Certifying the spin gap of a C₁₂H₁₂ dianion with one hexagon in the Hubbard model

The neutral parent is C₁₂H₁₂, with the SMILES C=CC(=C)C=Cc1ccccc1. Its 12 carbons, numbered in that order, have one π orbital each, and the 12 bonds are 1–2–3–4, 5–6–…–12, 3–5 and 7–12. The Hamiltonian is H = −t Σ hᵢⱼ + U Σ nᵢ↑nᵢ↓, where hᵢⱼ = Σσ (c†ᵢσ cⱼσ + h.c.) hops along a bond. Here t = 1 and U = 1.5, so energies are in units of t.

For 14 π electrons in this finite lattice model, E(S) is the lowest energy with total spin S. Which spin lies lowest, and by how much?

Bounds are rounded outwards (lower ones down, upper ones up). Gaps and percentages come from the rounded numbers.

The Hückel levels are ±2.1726, ±1.8971, ±1.3442, ±1, ±0.8266 and ±0.4367, so 14 free electrons close a shell below a gap of 0.3899. Atom by atom, the frontier orbitals are (0.31, −0.14, −0.25, 0.58, −0.33, 0.40, 0.16, −0.23, −0.06, 0.26, −0.06, −0.23) at 0.4367 and (0.55, −0.45, −0.17, 0.21, 0.39, −0.15, −0.27, 0.18, 0.12, −0.28, 0.12, 0.18) at 0.8266. The table has the first four of the six possible spins.

S | multiplets | free electrons | E(S) ≤ (Lanczos vector)
0 | 169,884 | −14.48 | −8.687
1 | 283,140 | −14.09 | −8.479
2 | 141,570 | −12.65 | −7.429
3 | 30,030 | −10.48 | −5.783

The trial states suggest Δ = E(1) − E(0) ≈ 0.208, but a positive lower bound on Δ needs a lower bound on E(1) above −8.687. We minimize ⟨H⟩ over moments for which ⟨A†B⟩ is a positive semidefinite matrix, and verify the dual solution in interval arithmetic. The sector enters as ⟨A†Z⟩ = 0 for Z = Σnᵢ − 14 and the total Sᶻ − S and S⁺, which annihilate a multiplet's top state. Moments are averaged over the symmetry (8↔12, 9↔11). Rung 0 draws A and B from 1, cᵢσ, nᵢ, nᵢ↑nᵢ↓, cᵢ↑cᵢ↓ and the spins Sᵢ, and each later rung adds a family, all together with adjoints, spin-rotated images and i ↔ j.

rung | added | moments | seconds | E(0) ≥ | E(1) ≥ | Δ ≥ | Δ ≤
0 | – | 354 and 648 | 0.9 | −11.482 | −11.092 | −2.405 | 3.003
1 | nᵢ↓cᵢ↑ on the 12 atoms | 496 and 932 | 1.6 | −9.211 | −8.917 | −0.230 | 0.732
2 | Sᶻᵢcⱼ↑ + S⁻ᵢcⱼ↓ on the 12 bonds | 964 and 1897 | 7.2 | −8.876 | −8.656 | 0.031 | 0.397
3 | Sᶻᵢcₖ↑ + S⁻ᵢcₖ↓ on the 14 pairs i, k two bonds apart | 1812 and 3752 | 41 | −8.816 | −8.611 | 0.076 | 0.337

Rung 2 is the first to prove Δ > 0, and the last bracket is 125% as wide as the expected gap. For the other spins, rung 1 without the condition on S⁺ gives E(S) ≥ −7.877 for all S ≥ 2. So the ground state is a singlet, and these bounds put every other spin at least 0.076 higher. The differences of each rung's two lower bounds, 0.294, 0.220 and 0.205 from rung 1 on, are only estimates. At rung 2, a rotation-invariant mixture with only ⟨S²⟩ ≥ 2 has 964 moments and gives E(1) ≥ −8.876, a loss of 0.220. Keeping Sᶻ = 1 but dropping the condition on S⁺ gives −8.656, with no loss at these digits.

Some uncertified moments at rung 3, beside the symmetry-averaged trial states', are:

moment | S = 0, optimum | S = 0, trial | S = 1, optimum | S = 1, trial
⟨Sᶻ₁⟩ | 0.000 | 0.000 | 0.173 | 0.217
⟨Sᶻ₂⟩ | 0.000 | 0.000 | 0.060 | 0.076
⟨Sᶻ₃⟩ | 0.000 | 0.000 | 0.018 | 0.016
⟨Sᶻ₄⟩ | 0.000 | 0.000 | 0.239 | 0.252
⟨Sᶻ₅⟩ | 0.000 | 0.000 | 0.125 | 0.154
⟨Sᶻ₆⟩ | 0.000 | 0.000 | 0.060 | 0.049
⟨Sᶻ₇⟩ | 0.000 | 0.000 | 0.048 | 0.061
⟨Sᶻ₈⟩ | 0.000 | 0.000 | 0.070 | 0.045
⟨h₁₂⟩ | 1.575 | 1.625 | 1.326 | 1.238
⟨h₂₃⟩ | 0.913 | 0.873 | 1.008 | 1.034
⟨h₃₄⟩ | 1.188 | 1.173 | 1.174 | 1.168
⟨h₃₅⟩ | 1.041 | 1.085 | 0.920 | 0.880
⟨h₅₆⟩ | 1.120 | 1.058 | 1.235 | 1.234
⟨h₆₇⟩ | 1.136 | 1.179 | 1.049 | 1.068
⟨h₇₈⟩ | 0.953 | 0.940 | 0.993 | 0.979
⟨h₈₉⟩ | 1.360 | 1.405 | 1.288 | 1.398
electrons per orbital at 0.4367 | 1.683 | 1.884 | 1.049 | 1.022
electrons per orbital at 0.8266 | 0.226 | 0.124 | 0.794 | 1.002
electrons per orbital at 1.0000 | 0.118 | 0.044 | 0.233 | 0.042
electrons per orbital at 1.3442 | 0.068 | 0.049 | 0.063 | 0.038

For other values of U the first rungs give these lower bounds on Δ.

U | E(0) ≤ | E(1) ≤ | difference | rung 1 | rung 2
1 | −10.514 | −10.263 | 0.251 | 0.025 | 0.161
2 | −6.957 | −6.779 | 0.178 | −0.483 | −0.099
4 | −0.855 | −0.724 | 0.131 | −1.273 | −0.495
8 | 9.146 | 9.231 | 0.085 | −2.006 | −0.833
16 | 26.482 | 26.528 | 0.046 | −2.431 | −1.018